Local energies for the quantum dimer model on a graph of twelve sites and 19 bonds

The bonds ⟨ij⟩ are 1–2, 1–3, 1–4, 2–5, 3–5, 3–6, 4–5, 4–7, 4–8, 5–9, 6–7, 6–9, 7–10, 8–9, 8–10, 8–11, 9–12, 10–12, 11–12. The states are the coverings of all sites by disjoint bonds. Each way of re-pairing two dimers has amplitude −t, and adds v to the energy of the covering that allows it. Enclose the lowest eigenvalue E₀ for
  (a) t = 3; v = 2
  (b) t = 3; v = 1
  (c) t = 1; v = −2

Bounds are rounded outwards (lower ones down, upper ones up). Percentages come from the rounded numbers as printed.

(a) No off-diagonal element is positive, so by Perron–Frobenius some ground state is nonnegative and has every symmetry. Up to the site permutation (1 12)(2 11)(3 10)(4 9)(5 8)(6 7), the amplitudes (with their weights) are ψ₁ on [1–2 3–5 4–7 6–9 8–10 11–12] (1), ψ₂ on [1–2 3–5 4–7 6–9 8–11 10–12] (2), ψ₃ on [1–2 3–5 4–8 6–9 7–10 11–12] (2), ψ₄ on [1–2 3–6 4–5 7–10 8–9 11–12] (1), ψ₅ on [1–2 3–6 4–5 7–10 8–11 9–12] (2), ψ₆ on [1–2 3–6 4–7 5–9 8–11 10–12] (2), ψ₇ on [1–2 3–6 4–8 5–9 7–10 11–12] (1), ψ₈ on [1–3 2–5 4–7 6–9 8–11 10–12] (1), ψ₉ on [1–4 2–5 3–6 7–10 8–11 9–12] (1). The weight w counts the configurations that share an amplitude. H is symmetric for the squared norm Σ wψ², and ⟨H⟩ = Σ wψ(Hψ)/Σ wψ². On the amplitudes, H acts as
  (Hψ)₁ = 8ψ₁ − 6ψ₂ − 6ψ₃
  (Hψ)₂ = −3ψ₁ + 6ψ₂ − 3ψ₆ − 3ψ₈
  (Hψ)₃ = −3ψ₁ + 6ψ₃ − 3ψ₆ − 3ψ₇
  (Hψ)₄ = 6ψ₄ − 6ψ₅ − 3ψ₇
  (Hψ)₅ = −3ψ₄ + 4ψ₅ − 3ψ₉
  (Hψ)₆ = −3ψ₂ − 3ψ₃ + 4ψ₆
  (Hψ)₇ = −6ψ₃ − 3ψ₄ + 6ψ₇
  (Hψ)₈ = −6ψ₂ + 4ψ₈
  (Hψ)₉ = −6ψ₅ + 4ψ₉
The row sums are −4, −3, −3, −3, −2, −2, −3, −2, −2, so E₀ ≥ −4 (Gershgorin).

For any positive ψ, the lowest level is a weighted average of the entry-by-entry ratios Hψ/ψ, as the overlap of ψ with that nonnegative ground state shows. So the least ratio is a lower bound (Barta), while ⟨H⟩ is an upper bound. ψ = (19, 17, 17, 12, 9, 15, 16, 15, 8) gives Hψ = (−52, −45, −48, −30, −24, −42, −42, −42, −22), with ratios of about −2.74, −2.65, −2.82, −2.5, −2.67, −2.8, −2.625, −2.8, −2.75. The least gives E₀ ≥ −48/17 ≥ −2.8236, and ⟨H⟩ = (−988 − 1530 − 1632 − 360 − 432 − 1260 − 672 − 630 − 176)/(361 + 578 + 578 + 144 + 162 + 450 + 256 + 225 + 64) = −3840/1409 ≤ −2.7253.

ψ = (81, 72, 73, 48, 36, 65, 67, 64, 32) gives Hψ = (−222, −198, −201, −129, −96, −175, −180, −176, −88), with ratios of about −2.74, −2.75, −2.75, −2.69, −2.67, −2.69, −2.69, −2.75, −2.75. The least gives E₀ ≥ −201/73 ≥ −2.7535, and ⟨H⟩ = (−17982 − 28512 − 29346 − 6192 − 6912 − 22750 − 12060 − 11264 − 2816)/(6561 + 10368 + 10658 + 2304 + 2592 + 8450 + 4489 + 4096 + 1024) ≤ −2.7271.

Hence −2.7535 ≤ E₀ ≤ −2.7271, a gap of 0.39% of the trial energy's depth below the best unsymmetrized configuration (at 4). Numerically (uncertified) E₀ ≈ −2.7274, so the lower bound has 99% of the slack.

(b) Now
  (Hψ)₁ = 4ψ₁ − 6ψ₂ − 6ψ₃
  (Hψ)₂ = −3ψ₁ + 3ψ₂ − 3ψ₆ − 3ψ₈
  (Hψ)₃ = −3ψ₁ + 3ψ₃ − 3ψ₆ − 3ψ₇
  (Hψ)₄ = 3ψ₄ − 6ψ₅ − 3ψ₇
  (Hψ)₅ = −3ψ₄ + 2ψ₅ − 3ψ₉
  (Hψ)₆ = −3ψ₂ − 3ψ₃ + 2ψ₆
  (Hψ)₇ = −6ψ₃ − 3ψ₄ + 3ψ₇
  (Hψ)₈ = −6ψ₂ + 2ψ₈
  (Hψ)₉ = −6ψ₅ + 2ψ₉
The row sums are −8, −6, −6, −6, −4, −4, −6, −4, −4, so E₀ ≥ −8.

ψ = (5, 4, 4, 3, 2, 3, 4, 3, 2) gives Hψ = (−28, −21, −24, −15, −11, −18, −21, −18, −8), with ratios −5.6, −5.25, −6, −5, −5.5, −6, −5.25, −6, −4. The least gives E₀ ≥ −6, and ⟨H⟩ = (−140 − 168 − 192 − 45 − 44 − 108 − 84 − 54 − 16)/(25 + 32 + 32 + 9 + 8 + 18 + 16 + 9 + 4) = −851/153 ≤ −5.5620.

ψ = (18, 14, 15, 8, 5, 12, 13, 11, 4) gives Hψ = (−102, −81, −84, −45, −26, −63, −75, −62, −22), with ratios of about −5.67, −5.79, −5.6, −5.625, −5.2, −5.25, −5.77, −5.64, −5.5. The least gives E₀ ≥ −81/14 ≥ −5.7858, and ⟨H⟩ = (−1836 − 2268 − 2520 − 360 − 260 − 1512 − 975 − 682 − 88)/(324 + 392 + 450 + 64 + 50 + 288 + 169 + 121 + 16) ≤ −5.6035.

Hence −5.7858 ≤ E₀ ≤ −5.6035, a gap of 2.4% of the trial energy's depth below the best unsymmetrized configuration (at 2). Numerically E₀ ≈ −5.6083, so the lower bound has 97% of the slack.

(c) Now
  (Hψ)₁ = −8ψ₁ − 2ψ₂ − 2ψ₃
  (Hψ)₂ = −ψ₁ − 6ψ₂ − ψ₆ − ψ₈
  (Hψ)₃ = −ψ₁ − 6ψ₃ − ψ₆ − ψ₇
  (Hψ)₄ = −6ψ₄ − 2ψ₅ − ψ₇
  (Hψ)₅ = −ψ₄ − 4ψ₅ − ψ₉
  (Hψ)₆ = −ψ₂ − ψ₃ − 4ψ₆
  (Hψ)₇ = −2ψ₃ − ψ₄ − 6ψ₇
  (Hψ)₈ = −2ψ₂ − 4ψ₈
  (Hψ)₉ = −2ψ₅ − 4ψ₉
The row sums are −12, −9, −9, −9, −6, −6, −9, −6, −6, so E₀ ≥ −12.

ψ = (2, 1, 1, 1, 1, 1, 1, 1, 1) gives Hψ = (−20, −10, −10, −9, −6, −6, −9, −6, −6), with ratios −10, −10, −10, −9, −6, −6, −9, −6, −6. The least gives E₀ ≥ −10, and ⟨H⟩ = (−40 − 20 − 20 − 9 − 12 − 12 − 9 − 6 − 6)/(4 + 2 + 2 + 1 + 2 + 2 + 1 + 1 + 1) = −67/8 = −8.375.

ψ = (19, 7, 8, 3, 1, 3, 6, 3, 1) gives Hψ = (−182, −67, −76, −26, −8, −27, −55, −26, −6), with ratios of about −9.58, −9.57, −9.5, −8.67, −8, −9, −9.17, −8.67, −6. The least gives E₀ ≥ −182/19 ≥ −9.5790, and ⟨H⟩ = (−3458 − 938 − 1216 − 78 − 16 − 162 − 330 − 78 − 6)/(361 + 98 + 128 + 9 + 2 + 18 + 36 + 9 + 1) = −3141/331 ≤ −9.4894.

Hence −9.5790 ≤ E₀ ≤ −9.4894, a gap of 6.0% of the trial energy's depth below the best unsymmetrized configuration (at −8). Numerically E₀ ≈ −9.5109, so the lower bound has 76% of the slack.